An undecomino in the magnetic field B = 1.5

■ ■ · ·
■ ■ · ·
■ ■ ■ ·
■ ■ ■ ■

These unit squares have the origin at the picture's lower left corner. Bound the lowest eigenvalue λ₁ of the continuum (−i∇ − A)², with curl A = B and hard walls.

Bounds, including that on |A|, are rounded outwards (lower ones down, upper ones up). Percentages come from the printed bounds.

The flux is 1.5×11/2π = 2.63 quanta. Take A = B(−0.1x − 0.5y + 1, 0.5x + 0.1y − 0.8).

hull corner | A/B | squared
(0, 0) | (1, −0.8) | 1.64
(4, 0) | (0.6, 1.2) | 1.8
(4, 1) | (0.1, 1.3) | 1.7
(2, 4) | (−1.2, 0.6) | 1.8
(0, 4) | (−1, −0.4) | 1.16

So |A| ≤ 1.35B, and by the triangle inequality no √λₙ moves faster than 1.35 per unit of B. If the bound so carried for level n exceeds Ritz value n − 1, Lehmann–Goerisch restores tight lower bounds below n. Each step thus spends at least one level. At B = 0, where Lehmann–Goerisch starts the chain from Liu's bound on a higher level, 2.5227 ≤ λ₁ ≤ 2.5229. Each row carries one bound to the next field, checks it against the Ritz value below it, and encloses λ₁ there.

at the old B | new B | carried bound | Ritz | λ₁
λ₁₉ ≥ 28.16 | 0.04 | (√28.16 − 0.054)² ≥ 27.58 | λ₁₈ ≤ 27.29 | 2.522 to 2.524
λ₁₈ ≥ 27.10 | 0.17 | (√27.10 − 0.1755)² ≥ 25.30 | λ₁₇ ≤ 25.13 | 2.526 to 2.527
λ₁₆ ≥ 24.55 | 0.24 | (√24.55 − 0.0945)² ≥ 23.62 | λ₁₅ ≤ 23.42 | 2.529 to 2.531
λ₁₅ ≥ 23.29 | 0.27 | (√23.29 − 0.0405)² ≥ 22.90 | λ₁₄ ≤ 22.65 | 2.531 to 2.533
λ₁₄ ≥ 22.47 | 0.44 | (√22.47 − 0.2295)² ≥ 20.34 | λ₁₃ ≤ 20.14 | 2.546 to 2.548
λ₁₃ ≥ 20.10 | 0.5 | (√20.10 − 0.081)² ≥ 19.38 | λ₁₂ ≤ 19.29 | 2.553 to 2.555
λ₁₂ ≥ 19.13 | 0.62 | (√19.13 − 0.162)² ≥ 17.73 | λ₁₁ ≤ 17.64 | 2.570 to 2.571
λ₁₁ ≥ 17.59 | 0.72 | (√17.59 − 0.135)² ≥ 16.47 | λ₁₀ ≤ 16.36 | 2.587 to 2.588
λ₁₀ ≥ 16.30 | 0.89 | (√16.30 − 0.2295)² ≥ 14.49 | λ₉ ≤ 14.34 | 2.621 to 2.622
λ₉ ≥ 14.30 | 0.98 | (√14.30 − 0.1215)² ≥ 13.39 | λ₈ ≤ 13.31 | 2.641 to 2.643
λ₈ ≥ 13.27 | 1.11 | (√13.27 − 0.1755)² ≥ 12.02 | λ₇ ≤ 11.88 | 2.675 to 2.676
λ₇ ≥ 11.85 | 1.17 | (√11.85 − 0.081)² ≥ 11.29 | λ₆ ≤ 11.23 | 2.692 to 2.693
λ₆ ≥ 11.16 | 1.32 | (√11.16 − 0.2025)² ≥ 9.848 | λ₅ ≤ 9.761 | 2.737 to 2.738
λ₅ ≥ 9.669 | 1.5 | (√9.669 − 0.243)² ≥ 8.216 | λ₄ ≤ 7.949 | 2.79930 to 2.79955

After 14 steps with 1091 quintic functions (3.3 s), 2.79930 ≤ λ₁ ≤ 2.79955, a width of 0.090% of the magnetic shift, which is about 2.79955 − 2.5227 = 0.27685. Also 4.231 ≤ λ₂ ≤ 4.232 and 5.949 ≤ λ₃ ≤ 5.951. The Landau bound λ₁ ≥ B reaches 54% of λ₁, and the diamagnetic bound, which is the field-free 2.5227, reaches 90%. Uncertified, the field-free state has the position covariance C ≈ [0.261, −0.107; −0.107, 0.469], so its shift B² det C/tr C ≈ 0.342 in the best linear gauge is 1.24 times the true one.